Building the Kantorovich potential of three electrons on 13 sites of a Lieb lattice

A finite lattice model has three electrons, at most one per site. The sites are A (2,0), B (0,1), C (1,1), D (2,1), E (3,1), F (2,2), G (2,3), H (3,3), J (2,4), K (1,5), L (2,5), M (2,6), P (2,7):

      A
  B C D E
      F
      G H
      J
    K L
      M
      P

The Coulomb pair energy 60/r is rounded to w = 60, 42, 30, 27, 21, 20, 19, 17, 15, 15, 13, 12, 12, 11, 10, 10, 9, 9 at squared distances r² = 1, 2, 4, 5, 8, 9, 10, 13, 16, 17, 20, 25, 26, 29, 36, 37, 40, 49. The mean occupations are ρ = A 0.2, B 0.2, C 0.2, D 0.2, E 0.2, F 0.2, G 0.2, H 0.4, J 0.2, K 0.2, L 0.2, M 0.2, P 0.4. A plan is a mixture of configurations (lists of occupied sites) with these means, and V is the least mean repulsion of any plan. No quantum state with these occupations has less.

The pair energies are
   B  C  D  E  F  G  H  J  K  L  M  P
A 27 42 60 42 30 20 19 15 12 12 10  9
B    60 30 20 27 21 17 17 15 13 11  9
C       60 30 42 27 21 19 15 15 12 10
D          60 60 30 27 20 15 15 12 10
E             42 27 30 19 13 15 12 10
F                60 42 30 19 20 15 12
G                   60 60 27 30 20 15
H                      42 21 27 19 15
J                         42 60 30 20
K                            60 42 27
L                               60 30
M                                  60

Given any potential u on the sites, call a configuration's repulsion minus its sum of u its net energy. If c is the lowest of the 286 net energies, averaging gives V ≥ c + Σ u_i ρ_i. Start from the Hartree potential Σ_{j≠i} w_ij ρ_j, rounded: u = A 65, B 59, C 77, D 87, E 72, F 91, G 94, H 71, J 87, K 71, L 83, M 76, P 48. The lowest is DGM, with c = 62 − 87 − 94 − 76 = −195, so V ≥ −195 + 220 = 25.

If every lowest configuration has at most k electrons in a set S, but ρ(S) > k, raising u on S by δ gains δ(ρ(S) − k), until a fuller configuration ties. Each step scans many sets for an S with a large gain. It lists the configurations that are lowest, then one that ties with them soonest and its present net energy.
1. S = BHP has ρ = 1 but gets none from DGM. BGM has 1 there, at 52 − 59 − 94 − 76 = −177, so δ = 18. Now u = (65, 77, 77, 87, 72, 91, 94, 89, 87, 71, 83, 76, 66), c = −195, V ≥ 43.
2. S = AEK has ρ = 0.6 but gets none from BGM, BHM, DGM. AGM has 1 there, at 50 − 65 − 94 − 76 = −185, so δ = 10. Now u = (75, 77, 77, 87, 82, 91, 94, 89, 87, 81, 83, 76, 66), c = −195, V ≥ 49.
3. S = CFP has ρ = 0.8 but gets none from AGM, BGM, BHM, DGM. BGP has 1 there, at 45 − 77 − 94 − 66 = −192, so δ = 3. Now u = (75, 77, 80, 87, 82, 94, 94, 89, 87, 81, 83, 76, 69), c = −195, V ≥ 51.4.
4. S = ACEFHJKLP has ρ = 2.2 but gets at most 1 from AGM, BGM, BGP, BHM, DGM, DGP. AGP has 2 there, at 44 − 75 − 94 − 69 = −194, so δ = 1. Now u = (76, 77, 81, 87, 83, 95, 94, 90, 88, 82, 84, 76, 70), c = −196, V ≥ 52.6.
5. S = CEFJMP has ρ = 1.4 but gets at most 1 from AGM, AGP, AHK, BEL, BFL, BGP, BHK, BHM, BHP, CHK, DGP, DHK. BFM has 2 there, at 53 − 77 − 95 − 76 = −195, so δ = 1. Now u = (76, 77, 82, 87, 84, 96, 94, 90, 89, 82, 84, 77, 71), c = −197, V ≥ 53.
6. S = ADEFH has ρ = 1.2 but gets at most 1 from AGM, AGP, BEL, BFL, BFM, BGP, BHM, BHP, CHK, CHM, CHP, DGP, DJP, EGP. AHK has 2 there, at 52 − 76 − 90 − 82 = −196, so δ = 1. Now u = (77, 77, 82, 88, 85, 97, 94, 91, 89, 82, 84, 77, 71), c = −198, V ≥ 53.2.

The lowest configurations can now be mixed into ρ, and such a plan attains the bound:
probability | configuration | repulsion | sum of u
0.2 | AHK | 19 + 12 + 21 = 52 | 250
0.2 | BFL | 27 + 13 + 20 = 60 | 258
0.2 | CHM | 21 + 12 + 19 = 52 | 250
0.2 | DJP | 20 + 10 + 20 = 50 | 248
0.2 | EGP | 27 + 10 + 15 = 52 | 250
Hence V = 0.2·52 + 0.2·60 + 0.2·52 + 0.2·50 + 0.2·52 = 53.2, which is 56.92 below the mean field, Σ_{i<j} w_ij ρ_i ρ_j = 110.12. Relative to that 56.92, the gap was 50% initially, 18% after step 1, 3.2% after step 3 and 0.35% after step 5.

Since c doesn't depend on ρ, the same u is a tangent bound for every other density:
charge moved | tangent bound | exact | an optimal plan
0.2 from C to D | 53.2 + 0.2·6 = 54.4 | 54.4 | 0.2 AHK + 0.2 BFL + 0.2 DHM + 0.2 DJP + 0.2 EGP
0.2 from C to H | 53.2 + 0.2·9 = 55 | 56.2 | 0.2 AHK + 0.2 BHL + 0.2 DHM + 0.2 EGP + 0.2 FJP
0.2 from G to L | 53.2 − 0.2·10 = 51.2 | 52.8 | 0.2 AHK + 0.2 BEL + 0.2 CHM + 0.2 DJP + 0.2 FLP
0.2 from J to C | 53.2 − 0.2·7 = 51.8 | 52.2 | 0.2 AFM + 0.2 BEL + 0.2 CHK + 0.2 CHP + 0.2 DGP